Delsarte–Yudin bounds for 18 particles on the sphere S⁷ with the double-Gaussian potential exp(−r²) − 0.5 exp(−3r²)

N = 18 classical particles lie on the unit sphere in ℝ⁸, and r is the chord between two. The energy E sums exp(−r²) − 0.5 exp(−3r²) over all 153 pairs, and E₀ is its minimum. Particles may coincide.

Bounds are rounded outwards (lower ones down, upper ones up). Gaps and the slack on the trial come from the printed bounds, and shares of the slack are rounded so that they add up.

Write exp(−r²) − 0.5 exp(−3r²) as f(t), with t = x·y = 1 − r²/2. The zonal polynomials of S⁷ are P₁ = t, P₂ = (8t² − 1)/7, P₃ = (10t³ − 3t)/7, P₄ = (40t⁴ − 20t² + 1)/21, P₅ = (56t⁵ − 40t³ + 5t)/21, … By the addition theorem, each structure factor S_k = 1 + (1/9) Σ_pairs P_k(t) is a sum of squares. For h = Σ c_k P_k,
E = 162 c₀ − 9 h(1) + Σ_pairs (f − h) + 9 Σ_(k≥1) c_k S_k,
so E₀ ≥ 162 c₀ − 9 h(1) if h ≤ f and c₁, c₂, … ≥ 0. Numerically f = 0.164 + 0.293 P₁ + 0.202 P₂ + 0.0420 P₃ − 0.0481 P₄ − 0.0632 P₅ − 0.0458 P₆ + … The negative P₄ term rules out h = f.

Linear programs find h, and interval arithmetic proves h ≤ f. The dual optimum (uncertified) gives a particle w partners at each contact point t, and its first negative S_k shows the least degree worth trying next.
degree | t (w) with w ≥ 0.01 | f(t) | lower bound | next S_k ≤ −0.002 (k ≤ 14) | seconds
1 | −0.059 (17) | 0.119 | 18.27 | S₂ = −1.4 | 0.03
2 | −1 (0.13), −0.112 (15.9), 1 (0.92) | 0.018, 0.108, 0.5 | 19.591 | – | 0.02

The best of 300 descents puts the particles on 13 sites, to within r = 0.02: 5 sites holding 2 and 8 sites holding 1. Pairs of sites lie at t = −0.969 (×3), −0.923 (×1), −0.305 (×4), −0.199 (×6), −0.112 (×4), −0.034 (×24), −0.025 (×6), −0.011 (×4), 0.016 (×12), 0.070 (×6), 0.077 (×1), 0.121 (×6), 0.313 (×1). Its S_k start 0.0043, 0.058, 1.5, 2.5, 1.0, 1.7. Its verified energy gives 19.591 ≤ E₀ ≤ 19.846. Random positions average 25.160, so the correlation energy (the amount that the upper bound saves) is 5.314. Relative to the correlation energy, the gap is 30% at degree 1 and 4.8% at 2.

A short certificate is exactly
h = 0.1486 + 0.241 P₁ + 0.11 P₂,
with h ≤ f proved on 8 subintervals. It has h(1) = 0.4996 against f(1) = 0.5, so E₀ ≥ 19.576. Its slack on the trial is 0.270. From unrounded values, the S_k supply 24.7% of that, including S₁ (3.5%) and S₂ (21.2%). The table shares out the rest, assigning the trial's pairs to the nearest local minimum of f − h.
t | P₁, P₂ | f | h | pairs | share of slack
−1 | −1, 1 | 0.0183 | 0.0176 | 5 | 5.2%
−0.11 | −0.11, −0.129 | 0.1080 | 0.1079 | 143 | 69.4%
1 | 1, 1 | 0.5000 | 0.4996 | 5 | 0.7%

The same h gives E₀ ≥ 0.0743N² − 0.2498N for every N.
N | lower | trial's sites × occupancy | upper
16 | 15.024 | 16×1 | 15.166
17 | 17.226 | 5×2 + 7×1 | 17.418
18 | 19.576 | 5×2 + 8×1 | 19.846
19 | 22.076 | 5×2 + 9×1 | 22.412
20 | 24.724 | 4×2 + 12×1 | 25.114

Must particles come close? If all pairs have r ≥ r₀, h ≤ f is only needed there, and degree 14 gives E ≥ 19.763 for r₀ = 0.2, E ≥ 19.824 for r₀ = 0.3 and E ≥ 19.867 for r₀ = 0.4. The last exceeds the upper bound, so every ground state has a pair with r < 0.4.